The four lowest ¹P° levels of Fe²²⁺, by Lehmann's method

Fe²²⁺ has four electrons around a clamped point nucleus of charge Z = 26. In the continuum, H = Σᵢ(pᵢ²/2 − 26/rᵢ) + Σᵢ<ⱼ 1/rᵢⱼ hartree. The sector ¹P° has spin 0, L = 1 and odd parity, with multiplets at E₁ ≤ E₂ ≤ …. Enclose E₁, E₂, E₃ and E₄.

Bounds and ranges are rounded outwards (lower ends down, upper ends up), with c and η rounded up. Gaps and the last table's ranges come from the printed numbers.

For a large nuclear charge Z, first-order perturbation theory gives:
order as Z → ∞ | configuration | energy | at Z = 26
1 | 1s²2s2p | −(5/4)Z² + 1.6827Z | −801.25
2 | 87.6% 1s²2s3p, 11.3% 1s²2p3s and 1.1% 1s²2p3d | −(85/72)Z² + 1.3204Z | −763.73
3 | 88.5% 1s²2p3s, 11.5% 1s²2s3p and traces of others | −(85/72)Z² + 1.3837Z | −762.08
4 | 98.9% 1s²2p3d, 0.9% 1s²2s3p and 0.2% 1s²2p3s | −(85/72)Z² + 1.4385Z | −760.65
5 | 98.0% 1s²2s4p, 1.6% 1s²2p4s and 0.4% 1s²2p4d | −(37/32)Z² + 1.1977Z | −750.48

Lehmann's method needs a proved count of the ¹P° levels below some ρ. Bazley's inequality 1/r₁₂ ≥ P(P r₁₂ P)⁻¹P gives solvable Hamiltonians below H, where P projects on pairs from a set of hydrogenic and compact Slater-type orbitals. All omitted orbitals of each l are lowered to the first of them (marked ≥) and feel no repulsion, so the lowest state that uses one is infinitely degenerate, and caps every bound.
orbitals | states | cap (core + omitted orbitals) | E₁ ≥ | E₂ ≥ | E₃ ≥ | E₄ ≥ | E₅ ≥
no repulsion | – | – | −845 | −798.056 | −798.056 | −798.056 | −781.625
1s–4s, 2p–4p, 3d–4d | 588 | ²S + ≥5p at −752.737 | −809.233 | −770.237 | −768.937 | −767.606 | −756.692
1s–4s, 2p–4p, 3d–4d + 2 compact | 1272 | ²S + ≥5p at −749.444 | −805.467 | −766.808 | −765.626 | −764.491 | −753.360
1s–5s, 2p–5p, 3d–4d + 5 compact | 5982 | ²P° + ≥5d at −747.110 | −804.109 | −765.709 | −764.399 | −763.471 | −752.295
1s–5s, 2p–5p, 3d–4d + 14 compact | 37180 | ²P° + ≥5d at −746.533 | −803.137 | −765.025 | −763.553 | −762.752 | −751.711

From above, 550 Gaussians exp(−Σ aᵢⱼ rᵢ·rⱼ) times one component of a vector u, with u linear in the rᵢ, projected on ¹P°, give E₁ ≤ −802.3786, E₂ ≤ −764.493, E₃ ≤ −762.963 and E₄ ≤ −761.724. E₁ and E₂ are at least 37 apart; E₂ and E₃ are at least 0.94 apart; E₃ and E₄ are at least 0.21 apart; E₄ and E₅ are at least 10 apart. So exactly four levels lie below ρ = −751.711.

If (H − x)(H − ρ)/(H + c) is negative on a j-dimensional trial space, with H + c > 0, at least j levels lie between x and ρ. For normalized Ritz vectors ψᵢ with values Uᵢ, the inverse is needed only on Rᵢ = (H − Uᵢ)ψᵢ, and only from above (Goerisch). Split H into kinetic and potential energy, T + V. In this sector H ≥ −803.137, so a dilation gives 0.8T + V ≥ −803.137/0.8. Hence H + c ≥ 0.2(T + 400) for c = 1084 ≥ 0.2 × 400 + 803.137/0.8. Heat kernels then give a matrix η ≥ ⟨Rᵢ,(T + 400)⁻¹Rⱼ⟩. As (ρ + c)/0.2 ≤ 1670, level i loses about 1670ηᵢᵢ/(ρ − Uᵢ) while that is well below the spacings. Otherwise a higher vector's loss can drag down the levels beneath it. The proved bounds solve the whole 4×4 problem, in ball arithmetic.
30 Gaussians (2.9 s): U = −800.987, −763.294, −760.778, −750.040. The last isn't below ρ, so this count gives no lower bound.
90 Gaussians (20 s):
  U₁ = −802.176, ‖R₁‖² = 43900, η₁₁ = 0.165, proved E₁ ≥ −830.9
  U₂ = −764.225, ‖R₂‖² = 46700, η₂₂ = 0.219, proved E₂ ≥ −808.2
  U₃ = −762.711, ‖R₃‖² = 44300, η₃₃ = 0.206, proved E₃ ≥ −793.8
  U₄ = −761.018, ‖R₄‖² = 50800, η₄₄ = 0.498, proved E₄ ≥ −787.1
250 Gaussians (130 s):
  U₁ = −802.359, ‖R₁‖² = 16200, η₁₁ = 0.0192, proved E₁ ≥ −802.992
  U₂ = −764.472, ‖R₂‖² = 15600, η₂₂ = 0.0216, proved E₂ ≥ −770.89
  U₃ = −762.939, ‖R₃‖² = 16200, η₃₃ = 0.0246, proved E₃ ≥ −767.42
  U₄ = −761.671, ‖R₄‖² = 23400, η₄₄ = 0.0567, proved E₄ ≥ −766.34
550 Gaussians (660 s):
  U₁ = −802.3786, ‖R₁‖² = 5330, loss ≈ 1670 × 0.00270/50.7 = 0.089, proved E₁ ≥ −802.4672
  U₂ = −764.493, ‖R₂‖² = 6930, loss ≈ 1670 × 0.00342/12.8 = 0.45, proved E₂ ≥ −764.941
  U₃ = −762.963, ‖R₃‖² = 7850, loss ≈ 1670 × 0.00389/11.3 = 0.57, proved E₃ ≥ −763.535
  U₄ = −761.724, ‖R₄‖² = 7830, loss ≈ 1670 × 0.00947/10.0 = 1.6, proved E₄ ≥ −763.29

Lower bounds with 550 Gaussians, and gaps relative to binding energies of about 68.1, 30.2, 28.6 and 27.4:
method | E₁ | E₂ | E₃ | E₄
comparison Hamiltonian | −803.137 (1.1%) | −765.025 (1.8%) | −763.553 (2.1%) | −762.752 (3.8%)
Lehmann without the weight 1/(H + c) | −1559 (1100%) | −1451 (2300%) | −1304 (1900%) | −906 (527%)
one vector, ρ = the next comparison level | −802.494 (0.17%) | −770.20 (19%) | −789.8 (94%) | −763.29 (5.7%)
one vector, ρ = the bound just proved for the level above | no bound | no bound | no bound | −763.29 (5.7%)
all four vectors together | −802.4672 (0.13%) | −764.941 (1.5%) | −763.535 (2.0%) | −763.29 (5.7%)
For E₁, moving ρ from −765.025 to −751.711 by including the higher vectors narrows the gap by a factor of 1.3.

The ¹P° continuum starts at the lowest ²S level of Fe²³⁺, which a separate calculation puts in [−734.317, −734.315]. The best enclosures follow, with each binding energy also written as 264.5/ν². The last two columns are the trial states', and uncertified.
i | Eᵢ | Eᵢ − E₁ | binding | ν | ⟨Σrᵢ⟩ | repulsion
1 | [−802.4672, −802.3786] | 0 | [68.061, 68.153] | [1.9700, 1.9714] | 0.572 | 41.48
2 | [−764.941, −764.493] | [37.43, 37.98] | [30.17, 30.63] | [2.938, 2.961] | 0.888 | 32.79
3 | [−763.535, −762.963] | [38.84, 39.51] | [28.64, 29.22] | [3.008, 3.039] | 0.893 | 34.20
4 | [−762.752, −761.724] | [39.6, 40.8] | [27.4, 28.5] | [3.046, 3.107] | 0.784 | 35.24